The transverse-field Ising model on an 8-site fragment of the face-centred cubic lattice, at Γ = 1

With Pauli matrices on 8 sites, H = C − Γ Σ Xᵢ and C = Σ J ZᵢZⱼ over 17 bonds:
J = 2 on 4–7, 7–8
J = 1 on 1–4, 2–4, 3–5, 3–6, 4–8
J = −1 on 1–2, 1–3, 1–5, 2–3, 2–6, 4–5, 4–6, 5–6, 5–8, 6–8
Bound the lowest energy E₀.

Bounds are rounded outwards (lower ones down, upper ones up), and the values g(b) are rounded down before they are summed. Errors come from the printed bounds.

C is least, −13, in 2 configurations, such as {1,2,3,7} down, which frustrates 1–5, 2–6, 4–8. So −13 − 8×1 = −21 ≤ E₀ ≤ −13. Give each site half of its bonds' energy, of size at most ½Σ|J|. Xᵢ anticommutes with that, so E₀ ≥ −4×√(1² + 2²) − 3×√(1² + 2.5²) − √(1² + 3.5²) ≥ −20.663. That ignores frustration. Sharing out only 0.4C, and bounding the rest by C's minimum, E₀ ≥ −0.6×13 − 4×√(1² + 0.8²) − 3×√(1² + 1²) − √(1² + 1.4²) ≥ −18.886.

No off-diagonal element is positive, so E₀ ≥ min Hψ/ψ over configurations, for any ψ > 0 (Barta). Take ψ = r^(C/2) with r = 0.727. If flipping site i raises C by 2bᵢ, then Hψ/ψ = Σ g(bᵢ) with g(b) = −b/2 − 0.727ᵇ, which is at least −3.608 at b = 7, −2.704 at 5, −2.28 at 4, −1.885 at 3, −1.529 at 2, −1.227 at 1, −1 at 0, −0.876 at −1, −0.893 at −2, −1.103 at −3, −1.58 at −4, −2.425 at −5, −5.817 at −7. The worst configuration at each value of C:
C | configurations | down spins of the worst | Hψ/ψ
−13 | 2 | {1,2,3,7} | g(5) + 2g(4) + 3g(3) + 2g(2) ≥ −15.977
−9 | 8 | {1,3,7} | g(5) + g(4) + 3g(3) + g(2) + g(0) + g(−2) ≥ −14.061
−7 | 16 | {4,5,6} | g(7) + g(4) + 2g(2) + 2g(1) + g(0) + g(−3) ≥ −13.503
−5 | 20 | {1,2,7} | g(5) + g(4) + g(3) + 2g(1) + 2g(0) + g(−4) ≥ −12.903
−3 | 44 | {1,2,3,4,7} | g(5) + g(4) + 2g(1) + 3g(0) + g(−5) ≥ −12.863
−1 | 46 | {3} | 2g(5) + 3g(0) + g(−1) + g(−3) + g(−4) ≥ −11.967
1 | 36 | {2,3,5,7} | g(4) + 3g(1) + 2g(0) + g(−4) + g(−5) ≥ −11.966
3 | 38 | {1,2,3,5,6} | 2g(4) + g(0) + 2g(−1) + g(−3) + g(−4) + g(−5) ≥ −12.42
5 | 20 | {5} | 2g(2) + g(1) + g(0) + 2g(−3) + g(−4) + g(−5) ≥ −11.496
7 | 8 | {5,6} | g(4) + 2g(0) + 2g(−1) + g(−4) + g(−5) + g(−7) ≥ −15.854
9 | 12 | {3,5} | g(3) + g(0) + 2g(−2) + g(−3) + g(−4) + 2g(−5) ≥ −12.204
11 | 4 | {1,3,5,6} | g(2) + g(−1) + g(−2) + g(−3) + 2g(−4) + 2g(−5) ≥ −12.411
15 | 2 | {3,5,6} | 2g(−2) + 2g(−3) + 2g(−4) + g(−5) + g(−7) ≥ −15.394
So Barta's bound is E₀ ≥ −15.977.

The eigenvector certifies −14.37839 ≤ E₀ ≤ −14.37838. It has mean X ≈ 0.35, and weight ≈ 0.76 on the 2 minima of C. Optimized Barta and Rayleigh bounds, with sizes counted after symmetry, and errors from that upper end relative to the 1.37838 that it gains below −13:
  log ψ ∝ C (1 parameter): −15.963 (115%) and −13.913 (34%)
  a weight per bond (11 parameters): −14.667 (21%) and −14.230 (11%)
  + ZᵢZⱼ at distance 2 (17 parameters): −14.517 (10%) and −14.328 (3.7%)
  + all ZᵢZⱼ (18 parameters): −14.495 (8.5%) and −14.334 (3.2%)
  + any function of each bᵢ (33 parameters, 0.1 s): −14.408 (2.1%) and −14.367 (0.83%)
Minimizing ⟨H⟩ subject only to ⟨O†O⟩ ≥ 0 needs no enumeration. It gives −14.721 (25%; 60 moments) with O spanned by 1 and single Paulis, −14.717 (25%; 150 moments) with bond ZZ too and −14.3858 (0.54%; 887 moments, 0.5 s) with all bond strings.

The two simple lower bounds at other fields, each retuned, with wC shared out among the sites and the rest bounded by C's minimum:
Γ | w | anticommutation ≥ | r | Barta ≥ | E₀ ≤
0.25 | 0.1 | −14.48 | 0.572 | −13.38 | −13.08
3 | 1 | −30.75 | 0.8625 | −28.00 | −25.88
10 | 1 | −82.32 | 0.9524 | −81.35 | −80.56